Ising model on the Shastry–Sutherland lattice, with J₁, J₂, J₃, J₅, J₆ and J₇

The infinite Shastry–Sutherland lattice has sites (1,−2), (−2,−1), (2,1), (−1,2), repeated with periods (6,0) and (0,6), with metric R² = x² + y². Each site has a spin σ = ±1, and H = Σ J σᵢσⱼ, counting each pair once, with couplings labelled by symmetry class.

class | R² | example | pairs per site
1 | 8 | (4,−1) to (2,1) | 1/2
2 | 10 | (2,1) to (−1,2) | 2
3 | 20 | (−2,−1) to (2,1) | 1
5 | 34 | (1,−2) to (−4,1) | 2
6 | 36 | (−4,1) to (2,1) | 2
7 | 58 | (−5,−2) to (2,1) | 2

Bound the ground-state energy per site, E₀, for (J₁, J₂, J₃, J₅, J₆, J₇) = (6, 5, 3, −3, −5, 4), (12, 8, 3, 1, 2, −1), (3, 1, 1, 1, 1, −3) and (10, 3, 3, −2, 2, 1).

With spatial averages C = ⟨σᵢσⱼ⟩, the energy per site is E = (1/2)J₁C₁ + 2J₂C₂ + J₃C₃ + 2J₅C₅ + 2J₆C₆ + 2J₇C₇. An inequality that holds in every state of a small cluster can be averaged over all the cluster's symmetry images. That makes it a linear constraint on these moments in any configuration, periodic or not. Below, a, b, c, … are the values on a cluster's sites, in order, and brackets give the classes of their pairs. Each step adds a constraint that the last optimum violates, and minimizes E again. The steps were picked from a wider search, with the final certificate known.

For (6, 5, 3, −3, −5, 4), E = 3C₁ + 10C₂ + 3C₃ − 6C₅ − 10C₆ + 8C₇. Term by term, E ≥ −40 at the moments (C₁, C₂, C₃, C₅, C₆, C₇) = (−1, −1, −1, 1, 1, −1).
On the triangle a (−4,1), b (2,1), c (1,4) [bc in class 2; ac in 5; ab in 6], ⟨(b+c−a)²⟩ = 3 + 2C₂ − 2C₅ − 2C₆ ≥ 1, as the sum is odd, so L₁ = 1 + C₂ − C₅ − C₆ ≥ 0. It was −2 at the last optimum; now linear programming gives E ≥ −28 at (−1, −1, −1, −1, 1, −1).
On the triangle a (−2,−1), b (2,1), c (5,2) [bc in 2; ab in 3; ac in 7], (a+b+c)² ≥ 1 gives L₂ = 1 + C₂ + C₃ + C₇ ≥ 0. It was −2; now E ≥ −22 at (−1, −1, 1, −1, 1, −1).
On (1,−2), (−1,2), (1,4) [bc in 1; ab in 3; ac in 6], (b+c−a)² ≥ 1 gives L₃ = 1 + C₁ − C₃ − C₆ ≥ 0. It was −2; now E ≥ −20 at (−1, 1, −1, 1, 1, −1).
On (1,−2), (2,1), (8,1) [ab in 2; bc in 6; ac in 7], (a−b+c)² ≥ 1 gives L₄ = 1 − C₂ − C₆ + C₇ ≥ 0. It was −2; now E ≥ −17 at (−1, 0, 0, 1, 0, −1).
On (−2,−1), (5,2), (1,4) [bc in 3; ac in 5; ab in 7], (a+b−c)² ≥ 1 gives L₅ = 1 − C₃ − C₅ + C₇ ≥ 0. It was −1; now E ≥ −50/3 at (−1, 0, −1/3, 2/3, 1/3, −2/3).
On (4,−1), (−1,2), (1,4) [bc in 1; ab, ac in 5], (b+c−a)² ≥ 1 gives L₆ = 1 + C₁ − 2C₅ ≥ 0. It was −4/3; now E ≥ −33/2 at (−1/2, −1/4, 0, 1/4, 1/2, −3/4).
The certificate is E + 33/2 = (11/2)L₁ + (49/8)L₂ + (23/8)L₃ + (13/8)L₄ + (1/4)L₅ + (1/8)L₆, in which no term is negative. From above, a search of periodic cells suggests σ = −1 only where y ≡ 1, 2, 5, 7, 10, 11, 16, 20 mod 24 (16-site cell). Per cell 6 of 8, 20 of 32, 8 of 16, 12 of 32, 8 of 32 and 28 of 32 pairs are antiparallel, which matches the optimum, so E₀ = −33/2.
Relative to the ordering energy (a uniformly random configuration’s energy minus this one’s), 33/2, the gap went 142%, 70%, 33%, 21%, 3.0%, 1.0%, 0, and dropping one constraint reopens it to 45% (L₁), 70% (L₂), 33% (L₃), 13% (L₄), 1.0% (L₅) or 1.0% (L₆). For general couplings the multipliers are (2J₂ − J₁ − 2J₅ − 4J₆ − 2J₇)/4 on L₁, (3J₁ + 10J₂ + 4J₃ + 6J₅ + 4J₆ + 14J₇)/16 on L₂, (5J₁ + 6J₂ − 4J₃ + 10J₅ − 4J₆ + 2J₇)/16 on L₃, (4J₃ + 6J₇ − J₁ − 14J₂ − 2J₅ − 12J₆)/16 on L₄, (2J₂ + 4J₆ + 6J₇ − J₁ − 4J₃ − 2J₅)/8 on L₅ and (3J₁ − 6J₂ + 4J₃ − 10J₅ + 4J₆ − 2J₇)/16 on L₆. Varying J₃ alone, the proof holds for 5/2 ≤ J₃ ≤ 7/2. Below 5/2 the structure is beaten by σ = −1 only where x ≡ 0 mod 2 (4-site cell), with moments (1, −1, 1, −1, 1, −1). Above 7/2 it is beaten by σ = −1 only where y ≡ 2 mod 3 (4-site cell), with moments (−1, 0, −1, 0, 1, 0).

For (12, 8, 3, 1, 2, −1), E = 6C₁ + 16C₂ + 3C₃ + 2C₅ + 4C₆ − 2C₇. With L₁ to L₆, E ≥ −33 at (−1, −1, −1, −1, −1, 1).
On (2,1), (−1,2), (1,4) [bc in 1; ab, ac in 2], (a+b+c)² ≥ 1 gives L₇ = 1 + C₁ + 2C₂ ≥ 0. It was −2; now E ≥ −21 at (1, −1, −1, −1, −1, 1).
On (1,−2), (2,1), (1,4) [ab, bc in 2; ac in 6], (a+b+c)² ≥ 1 gives L₈ = 1 + 2C₂ + C₆ ≥ 0. It was −2; now E ≥ −17 at (−1, 0, −1, −1, −1, 1).
On (1,−2), (8,1), (1,4) [ac in 6; ab, bc in 7], (a−b+c)² ≥ 1 gives L₉ = 1 + C₆ − 2C₇ ≥ 0. It was −2; now E ≥ −15 at (−1, 0, −1, −1, −1, 0).
On the sites of L₆, (a+b+c)² ≥ 1 gives L₁₀ = 1 + C₁ + 2C₅ ≥ 0. It was −2; now E ≥ −13 at (−1, 0, −1, 0, −1, 0).
On the sites of L₃, (a+b+c)² ≥ 1 gives L₁₁ = 1 + C₁ + C₃ + C₆ ≥ 0. It was −2, but (0, −1/2, −1, −1/2, 0, 1/2) still reaches −13.
On (1,−2), (2,1), (−1,2) [ab, bc in 2; ac in 3], (a+b+c)² ≥ 1 gives L₁₂ = 1 + 2C₂ + C₃ ≥ 0. It was −1; now E ≥ −11 at (−1/3, −1/3, −1/3, −1/3, −1/3, 1/3).
On a (1,−2), b (−2,−1), c (2,1), d (−1,2), e (1,4) [de in 1; ab, ac, bd, cd, ce in 2; ad, bc in 3; be in 5; ae in 6], ⟨(a+b+c+d+e)²⟩ = 5 + 2C₁ + 10C₂ + 4C₃ + 2C₅ + 2C₆ ≥ 1, so L₁₃ = 2 + C₁ + 5C₂ + 2C₃ + C₅ + C₆ ≥ 0. It was −4/3; now E ≥ −47/5 at (−3/5, −1/5, 1/5, −1/5, −3/5, 1/5).
On a (1,−2), b (4,−1), c (2,1), d (−1,2), e (1,4) [bc, de in 1; ab, ac, cd, ce in 2; ad in 3; bd, be in 5; ae in 6], ⟨(a+b+c+d+e)²⟩ = 5 + 4C₁ + 8C₂ + 2C₃ + 4C₅ + 2C₆ ≥ 1, so L₁₄ = 2 + 2C₁ + 4C₂ + C₃ + 2C₅ + C₆ ≥ 0. It was −4/5; now E ≥ −9 at (−1/2, −1/4, 0, 1/4, −1/2, 1/4).
The certificate is E + 9 = (7/2)L₇ + L₈ + L₉ + (1/2)L₁₁ + L₁₃ + (1/2)L₁₄. Take σ = −1 only where 2x + 3y ≡ 1, 2, 4, 5, 7, 8, 10, 11 mod 24 (16-site cell). Per cell 6 of 8, 20 of 32, 8 of 16, 12 of 32, 24 of 32 and 12 of 32 pairs are antiparallel, which matches the optimum, so E₀ = −9.
Relative to the ordering energy, 9, the gap went 267%, 133%, 89%, 67%, 44%, 44%, 22%, 4.4%, 0, and dropping one constraint reopens it to 16% (L₇), 7.4% (L₈), 17% (L₉), 7.4% (L₁₃) or 4.4% (L₁₄). Dropping just L₁₁ costs nothing. As C₃ = −(1/4)L₇ − (1/2)L₈ + (1/4)L₁₁ + (1/2)L₁₃ − (1/4)L₁₄, any configuration within ε of E₀ has −(1/2)ε ≤ C₃ ≤ (1/2)ε.

For (3, 1, 1, 1, 1, −3), E = (3/2)C₁ + 2C₂ + C₃ + 2C₅ + 2C₆ − 6C₇. With L₁ to L₁₄, E ≥ −13/2 at (−1, 0, −1, 0, 1, 1).
On the sites of L₄, (a+b−c)² ≥ 1 gives L₁₅ = 1 + C₂ − C₆ − C₇ ≥ 0. It was −1; now E ≥ −87/16 at (−3/8, 1/16, −1, −5/16, 3/8, 11/16).
On a (−2,−1), b (4,−1), c (2,1), d (−1,2), e (1,4) [bc, de in 1; ad, cd, ce in 2; ac in 3; ae, bd, be in 5; ab in 6], ⟨(a+b+c+d+e)²⟩ = 5 + 4C₁ + 6C₂ + 2C₃ + 6C₅ + 2C₆ ≥ 1, so L₁₆ = 2 + 2C₁ + 3C₂ + C₃ + 3C₅ + C₆ ≥ 0. It was −1/8; now E ≥ −27/5 at (−2/5, 1/10, −1, −3/10, 2/5, 7/10).
On the sites of L₅, (b+c−a)² ≥ 1 gives L₁₇ = 1 + C₃ − C₅ − C₇ ≥ 0. It was −2/5; now E ≥ −31/6 at (−1, 0, −1/3, 0, 1/3, 2/3).
The certificate is E + 31/6 = (7/3)L₉ + (2/3)L₁₀ + (3/4)L₁₅ + (5/12)L₁₆ + (7/12)L₁₇. Take σ = −1 only where y ≡ 1, 4, 5, 8, 11, 16 mod 18 (12-site cell). Per cell 6 of 6, 12 of 24, 8 of 12, 12 of 24, 8 of 24 and 4 of 24 pairs are antiparallel, which matches the optimum, so E₀ = −31/6.
Relative to the ordering energy, 31/6, the gap went 26%, 5.2%, 4.5%, 0, and dropping one constraint reopens it to 71% (L₉), 26% (L₁₀), 19% (L₁₅), 1.9% (L₁₆) or 4.5% (L₁₇). The simpler choice of σ = −1 only where y ≡ 1, 4, 8, 11 mod 12 (8-site cell) has moments (0, −1/2, 0, 1/2, 0, 1/2), so the certificate's nonzero terms are L₁₀ = 2 and L₁₆ = 2, and it lies (2/3)·2 + (5/12)·2 = 13/6 above the lower bound.

For (10, 3, 3, −2, 2, 1), E = 5C₁ + 6C₂ + 3C₃ − 4C₅ + 4C₆ + 2C₇. With L₁ to L₁₇, E ≥ −17/2 at (−1/2, −1/4, 0, 1/4, −1/2, −3/4).
On the sites of L₉, (a+b+c)² ≥ 1 gives L₁₈ = 1 + C₆ + 2C₇ ≥ 0. It was −1; now E ≥ −15/2 at (−1/2, −1/4, 0, 1/4, −1/2, −1/4).
On a (1,−2), b (4,−1), c (2,1), d (8,1), e (1,4) [bc in 1; ab, ac, ce in 2; bd in 3; be in 5; ae, cd in 6; ad, de in 7], ⟨(a+b+c+d+e)²⟩ = 5 + 2C₁ + 6C₂ + 2C₃ + 2C₅ + 4C₆ + 4C₇ ≥ 1, so L₁₉ = 2 + C₁ + 3C₂ + C₃ + C₅ + 2C₆ + 2C₇ ≥ 0. It was −1/2; now E ≥ −36/5 at (1/5, −1/5, −3/5, 3/5, −3/5, −1/5).
On a (−1,−4), b (1,−2), c (4,−1), d (2,1), e (−1,2), f (1,4), g (4,5), add these lines, whose means follow the arrows:
  ab + cd + ef → 3C₁
  df + fg → 2C₂
  be + dg → 2C₃
  −(ac + ad + ce) → −3C₅
  ae + bf + cg → 3C₆
  bg → C₇
Over 2⁷ states the least sum is −4, so L₂₀ = 4 + 3C₁ + 2C₂ + 2C₃ − 3C₅ + 3C₆ + C₇ ≥ 0. It was −4/5; now E ≥ −34/5 at (−3/5, −1/5, −1/5, 1/5, −1/5, −1/5).
The certificate is E + 34/5 = (13/10)L₆ + (3/10)L₇ + (2/5)L₁₃ + (3/5)L₁₉ + (4/5)L₂₀. Take σ = −1 only where 4x + 3y ≡ 1, 2, 4, 5, 7, 8, 10, 11, 19, 23 mod 30 (20-site cell). Per cell 8 of 10, 24 of 40, 12 of 20, 16 of 40, 24 of 40 and 24 of 40 pairs are antiparallel, which matches the optimum, so E₀ = −34/5.
Relative to the ordering energy, 34/5, the gap went 25%, 10%, 5.9%, 0, and dropping one constraint reopens it to 7.0% (L₆), 0.35% (L₇), 2.9% (L₁₃), 2.9% (L₁₉) or 5.9% (L₂₀). For general couplings the multipliers are (3J₁ − 6J₂ + 17J₃ − 4J₅ − 46J₆ + 34J₇)/10 on L₆, (3J₁ + 4J₂ − 13J₃ + 6J₅ + 14J₆ − 16J₇)/10 on L₇, (J₁ − 2J₂ + 2J₃ + 2J₅ − 4J₆ + 2J₇)/2 on L₁₁, (2J₂ + 6J₃ + 2J₇ − J₁ − 2J₅ − 8J₆)/10 on L₁₃, (J₁ − 2J₂ + 4J₃ + 2J₅ − 12J₆ + 18J₇)/10 on L₁₉ and (2J₂ + 12J₆ − J₁ − 4J₃ − 2J₅ − 8J₇)/5 on L₂₀. Varying J₇ alone, the proof holds for 1 ≤ J₇ ≤ 19/16.

The searches whose results were kept took 0.8 s.